Three spinless fermions in a harmonic trap with a barrier, in one dimension

Three spinless fermions (ħ = m = 1) move in the continuum on the whole line, in the potential v(x) = 0.5x² + 2 exp(−(x − 0.5)²). They have the Gaussian repulsion w(r) = 0.5 exp(−4r²). E is the lowest level, and E′ the second level.

Bounds, including those on orbital energies and Onsager's cost, are rounded outwards (lower ones down, upper ones up). Gaps come from the printed numbers.

Cutting the line at ±6 with Neumann conditions can only lower E, and v ≥ 18.000 outside. With one, two or three particles out there, their repulsion dropped and the rest bounded as below, the energy is at least 3.807 + 18.000 = 21.807, 1.405 + 2 × 18.000 = 37.405 or 3 × 18.000 = 54.000. So a lower bound for |x| < 6 holds on the whole line, up to 21.807.

Inside the cuts, orbitals 1 to 5 have energies of at least 1.4053, 2.3906, 3.0342, 3.9931, 4.9061. Dropping w gives E ≥ 1.4053 + 2.3906 + 3.0342 = 6.8301.

Onsager: w is positive definite, so the three particles with countercharges 0.6, 0.6 and 0.5 at −1.5, −0.25 and 1.5 have energy ≥ 0, self-terms included. In place of their repulsion, v gains 0.6w(|x + 1.5|) + 0.6w(|x + 0.25|) + 0.5w(|x − 1.5|), at a cost of ½(3 + 0.6² + 0.6² + 0.5²)w(0) + 0.36w(1.25) + 0.3w(1.75) + 0.3w(3) ≤ 0.993. The new levels inside the cuts give E ≥ 1.604 + 2.533 + 3.193 − 0.993 = 6.337, worse than dropping w.

A preliminary trial state gives E ≤ 6.88. Bazley's inequality w ≥ P[P(w + c)⁻¹P]⁻¹P − c holds for any projection P and shift c > 0. If P keeps the orbital products with energy under the cutoff 6.88 + 3c, all others stay at or above 6.88, and a finite matrix gives the bound. Projected singly, the pairs in the orbitals (1,2,3), even or odd under exchange, would trade means for harmonic means:
pair | number | ⟨w⟩ | 1/⟨1/(w + 0.5)⟩ − 0.5
(1,2) odd | 1 | 0.0515 − 0.0400 ≈ 0.0115 | 0.0087
(1,3) odd | 1 | 0.071 − 0.053 ≈ 0.018 | 0.014
(2,3) odd | 1 | 0.075 − 0.063 ≈ 0.012 | 0.009
First order is about 6.8301 + 0.0115 + 0.018 + 0.012 ≈ 6.872. The cutoff 8.38 keeps two states and gives 6.862. The best trial state's main configurations in the first eight orbitals have these uncertified weights.
orbitals | energy | in that matrix's lowest state | in the best trial state
(1,2,3) | 1.4053 + 2.3906 + 3.0342 = 6.8301 | 1.0000 | 0.9997
all others | – | under 0.0005 | 0.0003

Rayleigh–Ritz with walls at ±6 gives upper bounds, and gaps are relative to w's effect, 0.0410.
c | cutoff | Neumann states | lower | upper | gap | time
0.5 | 8.38 | 2 | 6.8624 | 6.8721 | 24% | 20 ms
1 | 9.88 | 7 | 6.8666 | 6.8717 | 12% | 30 ms
2 | 12.88 | 23 | 6.8693 | 6.8715 | 5.4% | 30 ms
3 | 15.88 | 57 | 6.8701 | 6.8714 | 3.2% | 30 ms
5 | 21.88 | 190 | 6.87078 | 6.87121 | 1.0% | 50 ms
10 | 36.88 | 1037 | 6.871066 | 6.871116 | 0.12% | 0.51 s
So 6.871066 ≤ E ≤ 6.871116. The trial state has ⟨Σw⟩ ≈ 0.0398 and largest natural occupations 1.000, 1.000, 1.000, under 0.001.

The same method encloses the other states.
state | bound without w (inside the cuts) | main orbitals and weight | lower | upper | minus E
second level | 7.7890 | (1,2,4), over 99% | 7.834552 | 7.834606 | [0.963436, 0.963540]
third level | 8.4326 | (1,3,4), over 99% | 8.488584 | 8.488654 | [1.617468, 1.617588]

Other repulsions give:
w | E | E′ − E
0.05 exp(−4r²) | [6.83449, 6.83451] | [0.95931, 0.95935]
0.125 exp(−4r²) | [6.84070, 6.84072] | [0.96003, 0.96007]
0.25 exp(−4r²) | [6.85092, 6.85098] | [0.96117, 0.96129]
0.75 exp(−4r²) | [6.89052, 6.89087] | [0.96525, 0.96598]